BC₂¹⁶⁺ as an isosceles triangle with an apex of 90°, lowest π state: a lower bound from the local energy, built term by term

An electron moves around these fixed nuclei, with positions (x, y, z) in bohr:
  1: charge 5 at (−0.329, 0, 0)
  2: charge 6 at (0.095, 0.424, 0)
  3: charge 6 at (0.095, −0.424, 0)
E is the lowest level that is odd in z. In atomic units, without the constant repulsion between the nuclei, H = −∇²/2 + V, where V is the sum over the nuclei of −(charge)/(distance from the nucleus). The lowest such state is χ = z times a positive function, as it has no nodes beyond those that its symmetry forces. Since ∇²χ = 0, ∇²(χf) = χΔf, where Δf = ∇²f + 2∇χ·∇f/χ.
A variational calculation with many Gaussians gives E ≈ −19.645 (computed). The task is to prove a lower bound without a basis set.

Terms that are alike share a coefficient, and are written as sums:
  Σ is over all the nuclei
  Σ_A is over nucleus 1
  Σ_B is over nuclei 2 and 3
  Σ_K is over the pairs (1, 2) and (1, 3), 0.60 apart
  Σ_L is over the pair (2, 3), 0.85 apart
  Σ_T is over the triple (1, 2, 3)
Inside a sum, a, b and d are the electron's distances from the first, second and third nucleus. So |∇a| = 1 and Δa = 4/a, and c = ∇a·∇b is the cosine of the angle between the directions to the two nuclei. Also r² = x² + y² + z².

The local energy of φ = χ exp(−S) is
  W = Hφ/φ = V + ΔS/2 − |∇S|²/2.
For any state ψ of this symmetry, integration by parts gives ⟨ψ|H − W|ψ⟩ = ∫|∇ψ − ψ∇φ/φ|²/2 ≥ 0, so E ≥ inf W (Barta's inequality). Here S must be finite inside the region. It may have cusps, but no kink across a surface, which would add a delta function to W. W is concave in the coefficients of S, so optimizing them is a convex problem with one constraint for each configuration, and only a few constraints are active. Adding a multiple of f to S changes W at the rate Δf/2 − ∇S·∇f. It can raise the best bound by at most its coefficient times the sum of these rates, weighted by the active constraints' Lagrange multipliers. Limits are for ε → 0⁺. Where W diverges, the constraint is that its leading coefficient is not negative, and the rates are those of that coefficient. The rates use the printed coefficients. Multipliers and optimized values are only computed. The multipliers add up to 1, apart from those where W diverges, and negligible ones are left out. “Proved” means that W ≥ the bound was verified for all configurations by interval arithmetic on boxes, with 1/r as a coordinate far away, and with each pole bounded through its coefficient. Proved bounds are rounded down, and the gaps and their percentages come from the bounds and E as printed.

Start with S = α Σ_A(a) + β Σ_B(a), a product of orbitals on all the nuclei. W's poles at the nuclei must not be negative, so α ≥ 5/2 and β ≥ 3. But far away all the ∇a are parallel, so |∇S|² tends to at least 289/4, and the best bound is only −289/8. S needs each cusp only near its own nucleus.

Each new term comes from a scan of simple ones, with additive constants sized from the variational calculation. Every candidate in turn is added, with all the coefficients roughly optimized, and one is picked by how close its bound comes to the computed E, with a penalty for a long formula. The other candidates shown are sampled afterwards, favouring those that gain, but leaving out any that beat it or nearly tie. Pairs of the candidates shown are tried too, though some may be skipped. A pair is kept only if it looks clearly better than those tried that include the term picked and have no tiny coefficient. The search also tries dropping a term that it added earlier, or changing any additive constant in it. These tries are reported only when they are adopted.

Round 1. About 180 candidates are tried for a term γf, including these:
  f = ln(0.5 Σ_A(exp(−6a)) + Σ_B(exp(−6a))).
  f = ln(Σ(exp(−1.5a))), for which, with m for the sum, ∇m = Σ((−1.5 exp(−1.5a))∇a), Δm = Σ((2.25 − 6/a) exp(−1.5a)) and Δf = Δm/m − |∇m|²/m².
  f = Σ_T(1/(a + b + d)).
  f = Σ_A(a²/(2 + a)), Δf = Σ_A(10/(2 + a) − 8a/(2 + a)² + 2a²/(2 + a)³).
With all the coefficients optimized again:
  f | best γ | bound
  ln(0.5 Σ_A(exp(−6a)) + Σ_B(exp(−6a))) | −0.32 | −21.0
  ln(Σ(exp(−1.5a))) | −3.3 | −20.1
  Σ_T(1/(a + b + d)) | −1.1 | −33.1
  Σ_A(a²/(2 + a)) | −2.3 | −29.8
Keep ln(Σ(exp(−1.5a))), so that S = α Σ_A(a) + β Σ_B(a) + γ ln(Σ(exp(−1.5a))).
With γ = −3.3, β = 0.23 and α = 0.1, E ≥ −20.11 is proved, which leaves a gap of 0.47 to the computed E.
At the optimum, the active constraints are:
  (1) (−0.145, 0, 0.444), 0.48 from nucleus 1: multiplier 0.85
  (2) (0.12, 0.65, 0), 0.23 from nucleus 2: multiplier 0.15

Round 2. About 150 candidates are tried for a term δf, including these:
  f = Σ_K(ab/(a + b)), Δf = Σ_K(4a/(b(a + b)) + 4b/(a(a + b)) + 2c/(a + b) − 2a(3 + c)/(a + b)² − 2b(3 + c)/(a + b)² + 4ab(1 + c)/(a + b)³).
  f = √(0.5 + r²), Δf = 5/√(0.5 + r²) − r²/((0.5 + r²)√(0.5 + r²)).
  f = Σ_L(ln(a + b)), Δf = Σ_L(4/(a(a + b)) + 4/(b(a + b)) − 2(1 + c)/(a + b)²).
  f = 1/Σ(1/(0.2 + a)), for which, with m for the sum, ∇m = Σ((−1/(0.2 + a)²)∇a), Δm = Σ(2/(0.2 + a)³ − 4/(a(0.2 + a)²)) and Δf = 2|∇m|²/m³ − Δm/m².
With all the coefficients optimized again:
  f | rates at (1), (2) | weighted sum | best δ | bound
  Σ_K(ab/(a + b)) | −0.19, 0.14 | −0.14 | −0.28 | −20.06
  √(0.5 + r²) | 0.48, −1.3 | 0.21 | 1.6 | −19.83
  Σ_L(ln(a + b)) | −0.65, −1.2 | −0.73 | −0.24 | −19.92
  1/Σ(1/(0.2 + a)) | −0.103, 0.692 | 0.016 | no gain (meaning under about 1% of what is left to gain)
Keep √(0.5 + r²), so that S = α Σ_A(a) + β Σ_B(a) + γ ln(Σ(exp(−1.5a))) + δ√(0.5 + r²).
With δ = 1.6, γ = −4.17, β = −0.67 and α = −0.59, E ≥ −19.839 is proved, which leaves a gap of 0.19.
At the optimum, the active constraints are:
  (1) (−0.18, 0, 0.55), 0.57 from nucleus 1: multiplier 0.75
  (2) (−0.1, 0.49, 0.04), 0.21 from nucleus 2: multiplier 0.19
  (3) (0.01, 0, 0), 0.34 from nucleus 1: multiplier 0.06

Round 3. About 150 candidates are tried for a term ηf, including these:
  f = Σ_L(ln(a + b)).
  f = ln(0.03 Σ_A(exp(−3a)) + Σ_B(exp(−3a))).
  f = x/√(0.2 + r²), Δf = 3r²x/((0.2 + r²)²√(0.2 + r²)) − 7x/((0.2 + r²)√(0.2 + r²)).
  f = z²/(0.5 + r²), Δf = 6/(0.5 + r²) − 18z²/(0.5 + r²)² + 8r²z²/(0.5 + r²)³.
  f = Σ_A(a²/(2 + a)).
With all the coefficients optimized again:
  f | rates at (1), (2), (3) | weighted sum | best η | bound
  Σ_L(ln(a + b)) | −1.9, 3.1, 11 | −0.18 | −0.046 | −19.824
  ln(0.03 Σ_A(exp(−3a)) + Σ_B(exp(−3a))) | 4.3, −16, −10 | −0.42 | −0.036 | −19.822
  x/√(0.2 + r²) | 0.95, 3.3, −3.1 | 1.2 | 0.12 | −19.738
  z²/(0.5 + r²) | −3.3, 3.9, 6.0 | −1.4 | −0.019 | −19.814
  Σ_A(a²/(2 + a)) | −0.048, 0.81, 1.6 | 0.21 | 0.43 | −19.771
Keep x/√(0.2 + r²), so that S = α Σ_A(a) + β Σ_B(a) + γ ln(Σ(exp(−1.5a))) + δ√(0.5 + r²) + ηx/√(0.2 + r²).
With η = 0.12, δ = 1.4, γ = −3.82, β = −0.3 and α = −0.648, E ≥ −19.742 is proved, which leaves a gap of 0.097.
At the optimum, the active constraints are:
  (1) (−0.27, 0, 0.55), 0.55 from nucleus 1: multiplier 0.54
  (2) (−0.08, 0.71, 0), 0.34 from nucleus 2: multiplier 0.25
  (3) (0.08, 0, 0), 0.41 from nucleus 1: multiplier 0.2
  (4) (−0.44, 0, 0.06), 0.13 from nucleus 1: multiplier 0.01

Round 4. About 140 candidates are tried for a term ζf, including these:
  f = Σ_B(ln(0.2 + a²)), Δf = Σ_B(10/(0.2 + a²) − 4a²/(0.2 + a²)²).
  f = 1/(0.2 + r²), Δf = 8r²/(0.2 + r²)³ − 10/(0.2 + r²)².
  f = Σ_K(a/(a + b)), Δf = Σ_K(4/(a(a + b)) − 2(3 + c)/(a + b)² − 4a/(b(a + b)²) + 4a(1 + c)/(a + b)³).
  f = Σ_K(ab/(a + b)).
  f = Σ_L(1/(0.5 + ab)), Δf = Σ_L(−4a/(b(0.5 + ab)²) − 4b/(a(0.5 + ab)²) − 2c/(0.5 + ab)² + 2a²/(0.5 + ab)³ + 2b²/(0.5 + ab)³ + 4abc/(0.5 + ab)³).
  f = Σ_L(1/(0.2 + ab)), Δf = Σ_L(−4a/(b(0.2 + ab)²) − 4b/(a(0.2 + ab)²) − 2c/(0.2 + ab)² + 2a²/(0.2 + ab)³ + 2b²/(0.2 + ab)³ + 4abc/(0.2 + ab)³).
With all the coefficients optimized again:
  f | rates at (1), (2), (3), (4) | weighted sum | best ζ | bound
  Σ_B(ln(0.2 + a²)) | −6.05, −2.41, 21.6, −3.77 | 0.41 | 0.023 | −19.729
  1/(0.2 + r²) | 10, 10, −110, 6.4 | −14 | −0.0050 | −19.704
  Σ_K(a/(a + b)) | −0.18, −0.56, −1.6, 20 | −0.36 | −0.0062 | −19.737
  Σ_K(ab/(a + b)) | −1.23, −1.11, 2.77, 14.8 | −0.24 | −0.048 | −19.733
  Σ_L(1/(0.5 + ab)) | 2.5, 1.8, −6.6, 1.9 | 0.50 | 0.028 | −19.731
  Σ_L(1/(0.2 + ab)) | 5.5, 7.7, −21, 5.3 | 0.75 | 0.0050 | −19.736
Keep 1/(0.2 + r²), so that S = α Σ_A(a) + β Σ_B(a) + γ ln(Σ(exp(−1.5a))) + δ√(0.5 + r²) + ηx/√(0.2 + r²) + ζ/(0.2 + r²).
With ζ = −0.005, η = 0.12, δ = 1.77, γ = −4.046, β = −0.544 and α = −0.82, E ≥ −19.706 is proved, which leaves a gap of 0.061.
At the optimum, the active constraints are:
  (1) (−0.13, 0, 0.62), 0.65 from nucleus 1: multiplier 0.62
  (2) (−0.12, 0.55, 0), 0.25 from nucleus 2: multiplier 0.19
  (3) (0.13, 0, 0.23), 0.48 from nuclei 2 and 3: multiplier 0.16
  (4) (−0.21, 0, 0), 0.12 from nucleus 1: multiplier 0.03

Round 5. About 130 candidates are tried for a term κf, including these:
  f = y²/(0.2 + r²)², Δf = 2/(0.2 + r²)² − 36y²/(0.2 + r²)³ + 24r²y²/(0.2 + r²)⁴.
  f = ln(Σ(1/(0.2 + a))), for which, with m for the sum, ∇m = Σ((−1/(0.2 + a)²)∇a), Δm = Σ(2/(0.2 + a)³ − 4/(a(0.2 + a)²)) and Δf = Δm/m − |∇m|²/m².
  f = (x³ − 3xy²)/(0.5 + r²)³, Δf = −66x³/(0.5 + r²)⁴ + 198xy²/(0.5 + r²)⁴ + 48r²x³/(0.5 + r²)⁵ − 144r²xy²/(0.5 + r²)⁵.
  f = Σ_A(1/(0.5 + a²)), Δf = Σ_A(8a²/(0.5 + a²)³ − 10/(0.5 + a²)²).
  f = Σ_A(ln(0.2 + a²)), Δf = Σ_A(10/(0.2 + a²) − 4a²/(0.2 + a²)²).
With all the coefficients optimized again:
  f | rates at (1), (2), (3), (4) | weighted sum | best κ | bound
  y²/(0.2 + r²)² | 2.8, −15, 14, 17 | 1.6 | 0.0033 | −19.700
  ln(Σ(1/(0.2 + a))) | 2.1, −2.5, −1.6, −24 | −0.15 | −0.022 | −19.702
  (x³ − 3xy²)/(0.5 + r²)³ | 0.043, −8.3, −1.0, 2.9 | −1.6 | −0.0037 | −19.700
  Σ_A(1/(0.5 + a²)) | 3.0, 0.11, −1.4, −18 | 1.1 | 0.022 | −19.690
  Σ_A(ln(0.2 + a²)) | −3.3, 0.53, 2.3, 22 | −0.92 | −0.029 | −19.691
Keep Σ_A(1/(0.5 + a²)), so that S = α Σ_A(a) + β Σ_B(a) + γ ln(Σ(exp(−1.5a))) + δ√(0.5 + r²) + ηx/√(0.2 + r²) + ζ/(0.2 + r²) + κ Σ_A(1/(0.5 + a²)).
With κ = 0.02, ζ = −0.006, η = 0.13, δ = 1.73, γ = −4.003, β = −0.506 and α = −0.771, E ≥ −19.693 is proved, which leaves a gap of 0.048.

In all, S = −0.771 Σ_A(a) − 0.506 Σ_B(a) − 4.003 ln(Σ(exp(−1.5a))) + 1.73√(0.5 + r²) + 0.13x/√(0.2 + r²) − 0.006/(0.2 + r²) + 0.02 Σ_A(1/(0.5 + a²))
gives E ≥ −19.693. The gap is 0.24% of the binding energy, −E.